The Neumann gap of a polyomino of 23 squares

· A B C D E
· F G · H ·
I J K L M ·
N O P Q R ·
S T U V W ·

With ∂ψ/∂n = 0 on the boundary of these 23 unit squares, the continuum −∇² has λ₁ = 0. Bound λ₂. Where does the comparison with a graph lose?

Bounds are rounded outwards (lower ones down, upper ones up). Widths come from the printed bounds.

Let m be the mean of ψ on a square. Over adjacent pairs, Σ(m − m′)² ≤ ∫|∇ψ|², and the variance within the squares is at most ∫|∇ψ|²/π². Adding the variances between and within them gives 1/λ₂ ≤ 1/a + 1/π², where a is the gap of the squares' graph Laplacian.

Dropping AF, DH, FJ, NO, OP, PQ, QR, ST, TU, UV and VW leaves a tree. Join every pair of squares by its path. By Cauchy–Schwarz, 23/a is at most the largest total length of the paths through one link.

link | smaller side | sizes | each side's summed distances to it | total length
GK | ABCDEFG | 7, 16 | 13, 36 | 7×16 + 16×13 + 7×36 = 572
KL | HLMQRVW | 7, 16 | 11, 38 | 7×16 + 16×11 + 7×38 = 554
JK | IJNOST | 6, 17 | 9, 41 | 6×17 + 17×9 + 6×41 = 501
BG | ABCDE | 5, 18 | 7, 53 | 5×18 + 18×7 + 5×53 = 481
LM | HMRW | 4, 19 | 4, 57 | 4×19 + 19×4 + 4×57 = 380
BC | CDE | 3, 20 | 3, 72 | 3×20 + 20×3 + 3×72 = 336
IJ | INS | 3, 20 | 3, 61 | 3×20 + 20×3 + 3×61 = 303
CD | DE | 2, 21 | 1, 92 | 2×21 + 21×1 + 2×92 = 247
IN | NS | 2, 21 | 1, 81 | 2×21 + 21×1 + 2×81 = 225
MR | RW | 2, 21 | 1, 77 | 2×21 + 21×1 + 2×77 = 217
JO | OT | 2, 21 | 1, 64 | 2×21 + 21×1 + 2×64 = 191
LQ | QV | 2, 21 | 1, 62 | 2×21 + 21×1 + 2×62 = 187
KP | PU | 2, 21 | 1, 53 | 2×21 + 21×1 + 2×53 = 169
DE | E | 1, 22 | 0, 113 | 22 + 113 = 135
NS | S | 1, 22 | 0, 102 | 22 + 102 = 124
RW | W | 1, 22 | 0, 98 | 22 + 98 = 120
OT | T | 1, 22 | 0, 85 | 22 + 85 = 107
QV | V | 1, 22 | 0, 83 | 22 + 83 = 105
HM | H | 1, 22 | 0, 79 | 22 + 79 = 101
AB | A | 1, 22 | 0, 77 | 22 + 77 = 99
PU | U | 1, 22 | 0, 74 | 22 + 74 = 96
FG | F | 1, 22 | 0, 64 | 22 + 64 = 86

So a ≥ 23/572 and λ₂ ≥ 0.0400. The full Laplacian has the diagonal (2, 3, 2, 3, 1, 3, 3, 2, 2, 4, 4, 3, 3, 3, 4, 4, 4, 3, 2, 3, 3, 3, 2). With 0.229 taken off it, the pivots are 1.77, 2.21, 1.32, 2.01, 0.274, 1.96, 0.942, −0.156, 1.77, 4.99, 5.70, 2.60, 3.30, 2.09, 2.71, 3.03, 3.04, 2.10, 1.14, 0.956, 0.776, 0.725, 0.075. Only H's is negative, so a > 0.229 and λ₂ ≥ 0.223. From above, try a bilinear ψ with these corner values:

  ·   4   5   9  14  18  20
  ·   2   3   7  13  16  20
 −8  −4  −1   0   6   8   ·
 −9  −8  −5  −2   1   2   ·
−11 −10  −8  −5  −3  −2   ·
−11 −11  −9  −6  −4  −3   ·

Summed from A to W, ∫|∇ψ|² = (30 + 120 + 196 + 88 + 64 + 178 + 228 + 376 + 84 + 150 + 82 + 204 + 196 + 30 + 76 + 108 + 112 + 102 + 4 + 30 + 60 + 30 + 12)/6 = 1280/3, ∫ψ² = (456 + 1356 + 4258 + 8416 + 12352 + 88 + 294 + 4348 + 1932 + 804 + 184 + 156 + 748 + 3264 + 2200 + 954 + 238 + 60 + 4162 + 3264 + 1794 + 744 + 330)/36 = 26201/18 and ∫ψ = −1. Without its mean, ψ gives λ₂ ≤ 0.294. On triangles of diameter h, Crouzeix–Raviart elements with Liu's correction, and conforming linear ones, give these lower and upper bounds:

h | edges | lower | upper | width/upper | time
1 | 151 | 0.244 | 0.291 | 16% | 8 ms
1/2 | 578 | 0.257 | 0.275 | 6.5% | 20 ms
1/4 | 2260 | 0.2620 | 0.2689 | 2.6% | 50 ms
1/8 | 8936 | 0.2640 | 0.2667 | 1.0% | 0.4 s (also bounding λ₃ to λ₆)

Test each step on an accurate normalized trial state, of energy 0.2653 (uncertified). Its Σ(m − m′)² is 0.229, which is 86% of that energy. Its means carry 97.9% of the norm, and their Rayleigh quotient on the graph is 0.234, against a ≈ 0.230. The largest jumps in m are 0.18 at HM, 0.13 at BC, 0.13 at DH and 0.12 at FJ.